Temple's bound for H₅⁴⁺ as a piece of the body-centred cubic lattice

Nuclei 1–5, each of charge 1, are fixed at (0,1,0), (0,1,2), (1,0,1), (2,1,0) and (3,2,1), in units of 2.5/√3. An electron in ℝ³, at distances r₁, …, r₅ from them, has H = −½Δ − 1/r₁ − … − 1/r₅ in atomic units. We enclose its ground energy E from a trial function's mean ⟨H⟩ and variance σ².

Bounds are rounded outwards (lower ones down, upper ones up), and gaps come from the printed numbers. Each basis's ⟨H⟩ and Eckart's numerator are rounded up, and ρ and Eckart's denominator down.

The point group is C₁, and no two sites are equivalent. The distances, which the sums use unrounded, are
site | to 1 | to 2 | to 3 | to 4 | to 5 | others' charge/distance, summed | ⟨H⟩ in its 1s orbital
1 | 0 | 2.89 | 2.5 | 2.89 | 4.79 | 1.30 | −1.78
2 | 2.89 | 0 | 2.5 | 4.08 | 4.79 | 1.20 | −1.69
3 | 2.5 | 2.5 | 0 | 2.5 | 4.08 | 1.44 | −1.92
4 | 2.89 | 4.08 | 2.5 | 0 | 2.5 | 1.39 | −1.87
5 | 4.79 | 4.79 | 4.08 | 2.5 | 0 | 1.06 | −1.55

If ρ is at most the next level, then ⟨(H−E)(H−ρ)⟩ ≥ 0, so E ≥ ⟨H⟩ − σ²/(ρ − ⟨H⟩) once ⟨H⟩ < ρ. Birman–Schwinger with N Sturmian shells on each of the 5 sites and a bounded tail certifies these floors under the first three levels:
N | lowest | second | third | time
2 | −2.81 | −2.76 | −2.72 | 60 ms
4 | −2.18 | −1.92 | −1.79 | 0.1 s
6 | −2.13 | −1.82 | −1.67 | 0.4 s
8 | −2.12 | −1.81 | −1.65 | 1.9 s
9 | −2.115 | −1.799 | −1.643 | 4.2 s
So take ρ = −1.8.

As a first trial function u, add up
e^(−0.12r₁²) + 6e^(−r₁²);
4e^(−r₂²);
2e^(−0.12r₃²) + 10e^(−r₃²);
e^(−0.12r₄²) + 7e^(−r₄²);
2e^(−r₅²).
With T = −½Δ and V = T − H, normalized u has ⟨T⟩ = 0.465, ⟨V⟩ = 2.443, ‖Tu‖² = 0.903, 2⟨Tu,Vu⟩ = 3.432 and ⟨V²⟩ = 6.980. So ⟨H⟩ is in [−1.979, −1.978] and σ² = ‖Hu‖² − ⟨H⟩² ≈ 0.903 − 3.432 + 6.980 − 3.914, from unrounded integrals, is at most 0.538, which gives E ≥ −1.979 − 0.538/0.178 ≥ −5.01.

Now give each site Gaussians with exponents 0.025×2.5ʲ, j = 0–31 for s, 1–10 for p, 1–6 for d and 2–4 for f; the interval integrals take 24 s. Temple uses the Ritz vector, and Lehmann's bound is Temple's maximized over the basis, which grows in j or in angular momentum, whichever gives the smaller σ². The split is the percentage of σ² within 0.12 of a site, from 0.12 to 1.2, and beyond 1.2 (uncertified).
basis | size | ⟨H⟩ | σ² ≤ | split | Temple | Lehmann | its gap/(−E)
s, j≤3 | 20 | −2.021 | 0.385 | 34/51/15 | −3.77 | −3.65 | 77%
s, j≤6 | 35 | −2.065 | 0.266 | 69/19/12 | −3.07 | −2.94 | 41%
s, j≤10 | 55 | −2.067 | 0.102 | 42/26/32 | −2.45 | −2.41 | 16%
sp, j≤10 | 205 | −2.107 | 0.0421 | 90/3/7 | −2.25 | −2.24 | 6.3%
sp, j≤15 | 230 | −2.1077 | 0.00802 | 49/16/35 | −2.134 | −2.133 | 1.2%
spd, j≤15 | 380 | −2.1093 | 0.00419 | 95/2/3 | −2.123 | −2.123 | 0.65%
spd, j≤20 | 405 | −2.10935 | 0.000618 | 65/16/19 | −2.1114 | −2.1113 | 0.092%
spd, j≤25 | 430 | −2.109357 | 0.000264 | 19/37/44 | −2.11022 | −2.11007 | 0.034%
spdf, j≤25 | 535 | −2.109390 | 7.32×10⁻⁵ | 61/22/17 | −2.10963 | −2.10959 | 0.0095%
spdf, j≤31 | 565 | −2.1093907 | 3.48×10⁻⁵ | 19/46/35 | −2.109504 | −2.109464 | 0.0035%
In the last row Temple's bound is 3.48×10⁻⁵/0.309 ≈ 0.00011 under ⟨H⟩, and beats the Sturmian floor −2.115.

Raising the top exponent from 23283 to 2.3×10⁶ divides σ² by 6.8 and lifts Temple's bound by 0.012, while the unrounded ⟨H⟩ moves by 7×10⁻⁹. A missing cusp costs variance in proportion to (charge × ψ)² at the site. The best ψ has |ψ| = 0.25 at {1}, |ψ| = 0.16 at {2}, |ψ| = 0.40 at {3}, |ψ| = 0.29 at {4} and |ψ| = 0.063 at {5}, which, counting every site, predicts shares of 18%, 8%, 48%, 25% and 1% (rounded to total 100%); within 0.12 of the sites, the row spd, j≤15 has 19%, 8%, 47%, 25% and 1%.

Leaving out some of the 565 functions moves the two unrounded bounds as follows:
left out | ⟨H⟩ rises by | Lehmann falls by
j>10 | 5.9×10⁻⁶ | 0.11
exponents up to 0.0625 | 3.0×10⁻⁷ | 3.5×10⁻⁶
p | 0.0028 | 0.030
d | 0.0010 | 0.0077
f | 3.3×10⁻⁵ | 0.00049
those on {1} | 0.0087 | 0.018
those on {2} | 0.0038 | 0.0041
those on {3} | 0.022 | 0.056
those on {4} | 0.012 | 0.0079
those on {5} | 0.00065 | 0.00083

The second level's floor from N = 2, −2.76, is under E itself and can't serve as ρ. With ρ = −1.92 from N = 4, Temple's last gap would be 0.00018 in place of 0.00011. Lehmann's method with two levels under ρ = −1.65 gives E ≥ −2.109440. Its floor for the second level, with the second Ritz value, puts that level in [−1.78973, −1.78957], which is [0.31966, 0.31987] above E. By Eckart's inequality, at most (⟨H⟩ − E)/(ρ − E) ≤ 5.0×10⁻⁵/0.309 ≤ 0.00017 of the last Ritz vector's squared norm lies outside the true state. Altogether −2.10944 ≤ E ≤ −2.1093907.